Completing the square for a quartic single well

(a) A particle on the line has H = −d²/dx² + V with V = 9x⁴ + 9x³ + x/2 (ħ²/2m = 1). E₀ is its lowest energy. Bound E₀ from below by factorizing H, and from above by a trial state.
(b) As in (a), with V = 9x⁴ + 9x³ + 2x.
(c) As in (a), with V = 9x⁴ + 9x³ + 4x.

Bounds are rounded outwards (lower ones down, upper ones up). Gaps, and the percentages by which bounds miss, come from the rounded numbers as printed.

(a) For real W(x), integrating ‖ψ′ + Wψ‖² by parts gives H = A†A + U, with A = d/dx + W and U = V + W′ − W². As A†A ≥ 0, E₀ ≥ inf U, and a number lies under U if the difference can be written with no negative term.

With W = ax², U = (9 − a²)x⁴ + 9x³ + (2a + 1/2)x, and inf U is largest near a = −0.942. For W = −x²,
  W′ = −2x and W² = x⁴
  U = 8x⁴ + 9x³ − 3x/2
  U + 1/4 = 8x⁴ + 9x³ − 3x/2 + 1/4 = 8(x² + 9x/16 − 1/6)² + 13x²/96 + 1/36 ≥ 0
so E₀ ≥ −1/4 = −0.25.

With W = kx² + bx + a, U = (9 − k²)x⁴ + (9 − 2bk)x³ − (2ak + b²)x² + (−2ab + 2k + 1/2)x + b − a², and inf U is largest near a = 0.637, b = 1.17 and k = −0.673. For W = −x²/2 + 3x/2 + 3/4,
  W′ = 3/2 − x and W² = x⁴/4 − 3x³/2 + 3x²/2 + 9x/4 + 9/16
  U = 35x⁴/4 + 21x³/2 − 3x²/2 − 11x/4 + 15/16
  U − 11/40 = 35x⁴/4 + 21x³/2 − 3x²/2 − 11x/4 + 53/80 = (x − 3/10)²[(35/4)(x + 9/10)² + 1/1400] + (13/175)(x + 23/40)² ≥ 0
so E₀ ≥ 11/40 > 0.27.

Upper bound. The mean energy of any trial state is at least E₀. Take ψ = φ = e^(−3(x + 1/3)²/2), so that ψ′/φ = −3x − 1. Averaging over the normalized φ², x is Gaussian with mean −1/3 and variance 1/6, so ⟨x⟩ = −1/3, ⟨x²⟩ = 5/18, ⟨x³⟩ = −11/54 and ⟨x⁴⟩ = 67/324. Then
  kinetic = ⟨9x² + 6x + 1⟩ = 5/2 − 2 + 1 = 3/2
  potential = ⟨9x⁴ + 9x³ + x/2⟩ = 67/36 − 11/6 − 1/6 = −5/36
and E₀ ≤ 3/2 − 5/36 = 49/36 < 1.37.

So 0.27 ≤ E₀ ≤ 1.37, a gap of 43% of the zero-point energy (2.56). Numerically (uncertified) E₀ ≈ 1.227. On the same scale the lower bounds −0.25 and 0.27 miss it by 58% and 37%, and the upper by 5.6%. In the numerical state, and for the last W, ⟨A†A⟩ makes up 15% of E₀ − 11/40 and ⟨U − 11/40⟩ the other 85%.

(b) With W = ax², U = (9 − a²)x⁴ + 9x³ + (2a + 2)x, and inf U is largest near a = −1.34. For W = −x²,
  W′ = −2x and W² = x⁴
  U = 8x⁴ + 9x³
  U + 11/8 = 8x⁴ + 9x³ + 11/8 = 8(x² + 9x/16 − 1/4)² + (47/32)(x + 36/47)² + 5/376 ≥ 0
so E₀ ≥ −11/8 > −1.38.

With W = bx² + a, U = (9 − b²)x⁴ + 9x³ − 2abx² + (2b + 2)x − a², and inf U is largest near a = 0.438 and b = −1.62. For W = 1/2 − 3x²/2,
  W′ = −3x and W² = 9x⁴/4 − 3x²/2 + 1/4
  U = 27x⁴/4 + 9x³ + 3x²/2 − x − 1/4
  U + 2/5 = 27x⁴/4 + 9x³ + 3x²/2 − x + 3/20 = (27/4)(x² + 2x/3 − 1/8)² + (3/16)(x + 1/3)² + 91/3840 ≥ 0
so E₀ ≥ −2/5 = −0.4.

Upper bound. Take ψ = φ = e^(−3(x + 1/2)²/2), so that ψ′/φ = −3x − 3/2. Averaging over the normalized φ², x is Gaussian with mean −1/2 and variance 1/6, so ⟨x⟩ = −1/2, ⟨x²⟩ = 5/12, ⟨x³⟩ = −3/8 and ⟨x⁴⟩ = 19/48. Then
  kinetic = ⟨9x² + 9x + 9/4⟩ = 15/4 − 9/2 + 9/4 = 3/2
  potential = ⟨9x⁴ + 9x³ + 2x⟩ = 57/16 − 27/8 − 1 = −13/16
and E₀ ≤ 3/2 − 13/16 = 11/16 < 0.69.

So −0.40 ≤ E₀ ≤ 0.69, a gap of 35% of the zero-point energy (3.10). Numerically (uncertified) E₀ ≈ 0.561. On the same scale the lower bounds −1.38 and −0.40 miss it by 63% and 31%, and the upper by 4.2%. In the numerical state, and for the last W, ⟨A†A⟩ makes up 45% of E₀ + 2/5 and ⟨U + 2/5⟩ the other 55%.

(c) With W = ax², U = (9 − a²)x⁴ + 9x³ + (2a + 4)x, and inf U is largest near a = −1.18. For W = −x²,
  W′ = −2x and W² = x⁴
  U = 8x⁴ + 9x³ + 2x
  U + 19/6 = 8x⁴ + 9x³ + 2x + 19/6 = 8(x² + 9x/16 − 1/3)² + (269/96)(x + 240/269)² + 229/4842 ≥ 0
so E₀ ≥ −19/6 > −3.17.

With W = bx² + a, U = (9 − b²)x⁴ + 9x³ − 2abx² + (2b + 4)x − a², and inf U is largest near a = 1.00 and b = −2.08. For W = 1 − 2x²,
  W′ = −4x and W² = 4x⁴ − 4x² + 1
  U = 5x⁴ + 9x³ + 4x² − 1
  U + 2425/2304 = 5x⁴ + 9x³ + 4x² + 121/2304 = (x + 11/12)²[5(x − 1/60)² + 17/360] + (1/18)(x + 11/24)² ≥ 0
so E₀ ≥ −2425/2304 > −1.06.

Upper bound. Take ψ = φ = e^(−2(x + 2/3)²), so that ψ′/φ = −4x − 8/3. Averaging over the normalized φ², x is Gaussian with mean −2/3 and variance 1/8, so ⟨x⟩ = −2/3, ⟨x²⟩ = 41/72, ⟨x³⟩ = −59/108 and ⟨x⁴⟩ = 2995/5184. Then
  kinetic = ⟨16x² + 64x/3 + 64/9⟩ = 82/9 − 128/9 + 64/9 = 2
  potential = ⟨9x⁴ + 9x³ + 4x⟩ = 2995/576 − 59/12 − 8/3 = −1373/576
and E₀ ≤ 2 − 1373/576 = −221/576 < −0.38.

So −1.06 ≤ E₀ ≤ −0.38, a gap of 18% of the zero-point energy (3.69). Numerically (uncertified) E₀ ≈ −0.568. On the same scale the lower bounds −3.17 and −1.06 miss it by 71% and 13%, and the upper by 5.1%. In the numerical state, and for the last W, ⟨A†A⟩ makes up 36% of E₀ + 2425/2304 and ⟨U + 2425/2304⟩ the other 64%.